The occupation of 4π in HAlS from energy bounds alone

HAlS is linear, in the order H–Al–S along z. It has Al–H = 1.57 Å and Al–S = 2.01 Å. Ĥ is the Coulomb Hamiltonian of 10 electrons (20 more are frozen) in 9 orbitals: 7σ² 8σ² 9σ² 3π⁴ of Hartree–Fock (RHF) in cc-pVDZ, and the 4 virtual combinations closest to the STO-3G space. Its rounded integrals define a finite-basis problem, not the continuum one. Energies are in mEh, with totals counted from E(RHF) = −640.049 Eh. The Fock levels are 7σ −872 (84% on S), 8σ −560 (51% on H), 9σ −418 (66% on S), 3π −344 (86% on S), 4π 186 (85% on Al), 10σ 219 (52% on Al) and 11σ 649 (64% on Al). Percentages are uncertified weights of orbitals on atoms and, below, of vectors in excitations i → a of the RHF determinant (only the largest are listed).

ψ is the lowest of 1436 ¹A₁ states (in C₂v), and A is the occupation of 4π, the number of electrons in that shell. Operators are projected on these states. Enclose ⟨A⟩ in ψ from the concavity of the lowest energy of Ĥ + λA, using a sharp floor under the second level and these trial states, found anew at each λ in fixed orbitals: configuration interaction truncated by excitation rank. Bounds are rounded outwards. Widths are taken from the printed bounds; other table entries, intermediate steps and diagnostics use unrounded values.

As exceptions, the worked example's bounds on ⟨A⟩, its δ, each λ* and ratios quoted in the text come from the printed numbers. The Ritz bound U is rounded up, and Temple's L down.

The RHF value is 0. A's spectrum lies between A₋ = 0 and A₊ = 4. With ψ as a trial state, the lowest ¹A₁ level of Ĥ + λA obeys E₀(λ) ≤ E₀(0) + λ⟨A⟩. So ⟨A⟩ is enclosed by a Ritz bound U ≥ E₀(0) and Temple's L = E − σ²/(β − E) ≤ E₀(±λ), where E and σ are a trial state's mean energy and spread. β is the second level (at λ = 0, 90% 3π → 4π) rounded down, and is proved by an untimed Cholesky factorization after lifting the lowest state. λ is in mEh.

CISDT (298 functions) has U = −53.3. At λ = 500, L = −39.97 − 44.617²/(364 + 39.97) ≈ −44.9, so ⟨A⟩ ≥ (−44.9 + 53.3)/500 ≈ 0.01. At λ = −100, L = −60.50 − 64.640²/(89 + 60.50) ≈ −88.5, so ⟨A⟩ ≤ (−53.3 + 88.5)/100 ≈ 0.36.
λ | E | σ | β | L | ⟨A⟩
−500 | −479.8 | 288 | −585 | none | –
−200 | −75.1 | 80.6 | −21 | −195.2 | ≤ 0.71
−100 | −60.5 | 64.6 | 89 | −88.5 | ≤ 0.36
−50 | −56.5 | 60.4 | 142 | −74.9 | ≤ 0.44
−20 | −54.5 | 58.5 | 173 | −69.6 | ≤ 0.82
0 | −53.4 | 57.3 | 194 | −66.7 | –
100 | −48.9 | 53.0 | 298 | −57.1 | ≥ −0.04
200 | −45.8 | 50.0 | 336 | −52.4 | ≥ 0.00
500 | −40.0 | 44.6 | 364 | −44.9 | ≥ 0.01
1000 | −35.0 | 40.1 | 377 | −39.0 | ≥ 0.01
2000 | −30.6 | 36.0 | 386 | −33.7 | ≥ 0.00

Summed over excited states, the uncertified curvature −E₀″(0) is χ = 2×0.109²/299 (62% 3π → 4π) + 2×0.0844²/452 (59% 9σ → 10σ) + 2×0.137²/798 (16% 9σ 3π → 4π 10σ) + 2×0.0833²/807 (28% 8σ 3π → 4π 10σ) + … ≈ 0.000278. If the uncertainty δ = U − L(0) = 13.4 and χ stayed constant, ±λ would give a width of 2δ/λ + χλ, which is least, 0.17, at λ* = √(26.8/0.000278) ≈ 310. At the two best λ, though, E − L is 4.9 and 28. Of the actual 0.35, rounding aside, about 79% comes from the errors of L, 15% from curvature and the rest from the error of U. Upper bounds E cannot replace L: doing so at λ = ±20 would claim [0.0519, 0.0568], and miss the true 0.0591.

For each trial space, trying round λ in a range set by λ*, the excitation gap and A's spread, and with the width in units of 0.0591, the distance from RHF's 0 to the uncertified true 0.0591:
trial | dimension | ms each | δ | λ* | best λ tried | lower | upper | width
RHF | 1 | <0.1 | 310 | 1500 | 2000, −100 | A₋ | A₊ | 68
CISD | 78 | 0.5 | 31 | 470 | 1000, −100 | 0.00 | 0.73 | 12
CISDT | 298 | 5 | 13 | 310 | 500, −100 | 0.01 | 0.36 | 5.9
CISDTQ | 751 | 48 | 1.9 | 120 | 100, −50 | 0.038 | 0.125 | 1.5
CISDTQ5 | 1163 | 160 | 0.16 | 34 | 50, −20 | 0.050 | 0.072 | 0.37
CISDTQ56 | 1380 | 320 | 0.023 | 13 | ±10 | 0.0555 | 0.0631 | 0.13

From CISDT to CISDTQ56, δ shrinks 570-fold and the width 46-fold. The largest changes of occupation from RHF are 8σ −0.027, 9σ −0.030, 3π −0.055, 4π +0.059 and 10σ +0.043 (uncertified).

Varying Al–S, with new orbitals but λ kept near its best value above, CISDTQ56 gives:
Al–S | RHF value | β − U | δ | λ | lower | upper
1.70 Å | 0 | 321 | 0.010 | ±10 | 0.0451 | 0.0491
2.01 Å | 0 | 249 | 0.023 | ±10 | 0.0555 | 0.0631
2.40 Å | 0 | 184 | 0.031 | ±10 | 0.072 | 0.084
2.70 Å | 0 | 148 | 0.013 | ±5 | 0.0850 | 0.0941
3.20 Å | 0 | 110 | 0.00031 | ±5 | 0.0643 | 0.0678

So ⟨A⟩ is higher at 2.70 Å than at any other value shown.